Density-matrix bounds for triplet SiN⁺ as its bond stretches, (8e, 8o)

The bond length is set to r = 1.4, 1.68, 2, 2.4, 2.9, 3.4 and 4.2 Å. At each point H is the Coulomb Hamiltonian of 8 electrons in the 8 natural orbitals of a ³B₂ CASSCF/def2-TZVP solution, with 6 inner orbitals (4 a₁, 1 b₁, 1 b₂) kept full. The orbitals are instead those of ³A₂ at 2, 2.4, 2.9, 3.4 and 4.2 Å. This finite model is defined by its integrals in double precision, and its lower bounds say nothing about the continuum.

Orbitals at 1.68 Å (C2v labels; main atomic weights):
1 (a₁): σ; N 2s 68%, Si 3s 15%
2 (a₁): nonbonding σ; Si 3s 66%, N 2s 14%
3 (b₁): π; N 2p 74%, Si 3p 24%
4 (a₁): mixed σ; N 2p 67%, Si 3p 15%
5 (b₂): π; N 2p 85%, Si 3p 14%
6 (b₁): π*; Si 3p 64%, N 2p 25%, non-valence 11%
7 (b₂): π*; Si 3p 80%, N 2p 15%
8 (a₁): σ*; Si 3p 55%, N 2p 15%, non-valence 10%

E(r) is H's lowest triplet eigenvalue, in millihartree (mEh) from −342.958 hartree. The correlation energy will mean its depth below Φ, the high-spin determinant of these orbitals with most weight in that state. How do the lower bounds hold up along this path, and what do they prove about its shape?

Energy bounds are rounded outwards (lower ones down, upper ones up). The gaps and percentages that follow come from the printed numbers.

⟨H⟩ is linear in the one- and two-electron density matrices (the moments), so its minimum under conditions that every state obeys is a lower bound, here certified in interval arithmetic. The minimizing moments are called the optimum. With annihilators a, occupations n = a†a and their total N, ⟨B†B⟩ ≥ 0 for any linear combination B of monomials aa (D), a†a† (Q) or a†a (G). For aaa (T1) or a†aa (T2), the three-electron terms cancel in ⟨B†B + BB†⟩ ≥ 0. With S_z = S = 1, the sum rules are ⟨X(N↑ − 5)⟩ = ⟨X(N↓ − 3)⟩ = ⟨XS₊⟩ = 0 for X = 1 or a†a.

Full CI gives the trial state Ψ, which is numerically exact, so the gaps below are the lower bounds' own slack.
r | state | natural occupations | weight of Φ | correlation energy | E ≤
1.4 Å | ³B₂ | 1.99 1.95 1.94 1.02 0.98 0.05 0.05 0.02 | 0.92 | 94.0 | −28.521
1.68 Å | ³B₂ | 1.98 1.94 1.92 1.02 0.98 0.09 0.05 0.02 | 0.90 | 107 | −107.656
2 Å | ³A₂ | 1.99 1.95 1.90 0.99 0.99 0.06 0.05 0.05 | 0.91 | 76.7 | −95.469
2.4 Å | ³A₂ | 2.00 1.92 1.79 1.00 1.00 0.20 0.05 0.05 | 0.83 | 96.1 | −59.958
2.9 Å | ³A₂ | 2.00 1.92 1.45 1.00 1.00 0.54 0.04 0.04 | 0.61 | 144 | −41.127
3.4 Å | ³A₂ | 2.00 1.92 1.22 1.00 1.00 0.77 0.04 0.04 | 0.45 | 195 | −36.609
4.2 Å | ³A₂ | 2.00 1.92 1.07 1.00 1.00 0.92 0.04 0.04 | 0.36 | 252 | −34.952
At 3.4 Å and 4.2 Å, Φ is a poor reference. It may lie well above the Hartree–Fock determinant, which would make the relative gaps there look smaller.

Lower bounds, with each gap as a share of the correlation energy:
r | DQ | DQG | DQG+T1 | DQG+T1+T2
1.4 Å | −787 (807%) | −51.7 (25%) | −39.65 (12%) | −29.421 (0.96%)
1.68 Å | −1201 (1022%) | −136.5 (27%) | −122.28 (14%) | −109.048 (1.3%)
2 Å | −1438 (1750%) | −113.73 (24%) | −104.46 (12%) | −96.123 (0.85%)
2.4 Å | −1746 (1754%) | −73.01 (14%) | −66.77 (7.1%) | −60.361 (0.42%)
2.9 Å | −1973 (1342%) | −46.88 (4.0%) | −44.13 (2.1%) | −41.206 (0.055%)
3.4 Å | −2144 (1081%) | −41.11 (2.3%) | −38.69 (1.1%) | −36.638 (0.015%)
4.2 Å | −2349 (918%) | −39.27 (1.7%) | −36.700 (0.69%) | −34.965 (0.0052%)
mean seconds | 0.3 | 0.6 | 1.0 | 8.1

Next is the DQG optimum, uncertified. An eigenvalue is the least value of a condition's mean square over B with coefficients of norm 1 (– if above −10⁻⁵). At 1.4 Å and 1.68 Å another triplet is so close that the optimum may resemble a mixture of states.
r | DQG gap | largest difference from Ψ's occupations | T1 eigenvalue | T2 eigenvalue | gap closed by T1
1.4 Å | 23.179 | 0.28 | −0.016 | −0.020 | 52%
1.68 Å | 28.844 | 0.31 | −0.023 | −0.027 | 49%
2 Å | 18.261 | 0.10 | −0.017 | −0.025 | 51%
2.4 Å | 13.052 | 0.067 | −0.019 | −0.029 | 48%
2.9 Å | 5.753 | 0.026 | −0.010 | −0.027 | 48%
3.4 Å | 4.501 | 0.021 | −0.012 | −0.030 | 54%
4.2 Å | 4.318 | 0.021 | −0.012 | −0.033 | 60%

At 1.68 Å, where the DQG gap is largest in mEh, Ψ has the leading weights |22211000⟩ 0.897, |22011200⟩ 0.019, |21220010⟩ 0.012 (digits are occupations of that point's natural orbitals, in order). The DQG optimum violates T1, for example on orbitals 3 [π] and 6 [π*]. For B = a₆↑a₃↓a₃↑ (braces are anticommutators), {B†, B} = n₃↑n₃↓n₆↑ + (1−n₃↑)(1−n₃↓)(1−n₆↑) = 1 − n₃↑ − n₃↓ − n₆↑ + n₃↑n₃↓ + n₃↑n₆↑ + n₃↓n₆↑ has the mean 0.003 in Ψ, but −0.013 in that optimum. Alone, this inequality gives E ≥ −136.3, closing 0.7% of the gap.

That optimum also violates T2, for example on orbitals 3, 5 [π] and 6 [π*]. For B = a†₅↓a₆↑a₃↑, {B†, B} = n₃↑(1−n₅↓)n₆↑ + (1−n₃↑)n₅↓(1−n₆↑) = n₅↓ − n₃↑n₅↓ + n₃↑n₆↑ − n₅↓n₆↑ has the mean 0.007 in Ψ, but −0.007 in that optimum. Alone, this inequality gains next to nothing.

At 4.2 Å, Ψ has the leading weights |22211000⟩ 0.356, |22111100⟩ 0.316, |22011200⟩ 0.286. The DQG optimum violates T2, for example on orbitals 2 [Si 3sσ], 3 [σ] and 6 [σ*]. Take B₁ = a†₂↓a₆↓a₂↑ and B₂ = a†₂↓a₃↓a₂↑.
rounded mean of | Ψ | DQG
{B₁†, B₁} = n₂↑(1−n₂↓)n₆↓ + (1−n₂↑)n₂↓(1−n₆↓) = n₂↓ − n₂↑n₂↓ + n₂↑n₆↓ − n₂↓n₆↓ | 0.006 | 0.000
{B₂†, B₂} = n₂↑(1−n₂↓)n₃↓ + (1−n₂↑)n₂↓(1−n₃↓) | 0.006 | −0.001
{B₁†, B₂} = [n₂↑(1−n₂↓) − (1−n₂↑)n₂↓]a†₆↓a₃↓ = (n₂↑ − n₂↓)a†₆↓a₃↓ | 0.000 | −0.009
The last column's −0.001 for B₂ is already impossible, and the cross term makes it worse. For B = B₁ + B₂, ⟨B†B + BB†⟩ = 0.000 − 0.001 − 2×0.009 = −0.019, against 0.012 in Ψ. Alone, this 2×2 block, the better of two tried, gives E ≥ −39.09, closing 4.2% of the gap.

One point's lower bound and another's upper bound enclose E(4.2 Å) − E(1.68 Å), which the trial energies put at 72.704.
conditions | at least | at most | width over that
DQG | −39.27 − (−107.656) = 68.386 | −34.952 − (−136.5) = 101.548 | 46%
DQG+T1 | −36.700 − (−107.656) = 70.956 | −34.952 − (−122.28) = 87.328 | 23%
DQG+T1+T2 | −34.965 − (−107.656) = 72.691 | −34.952 − (−109.048) = 74.096 | 1.9%
DQG+T1 proves that 1.68 Å is the lowest of these points in this orbital space, whereas DQG cannot rule out 2 Å.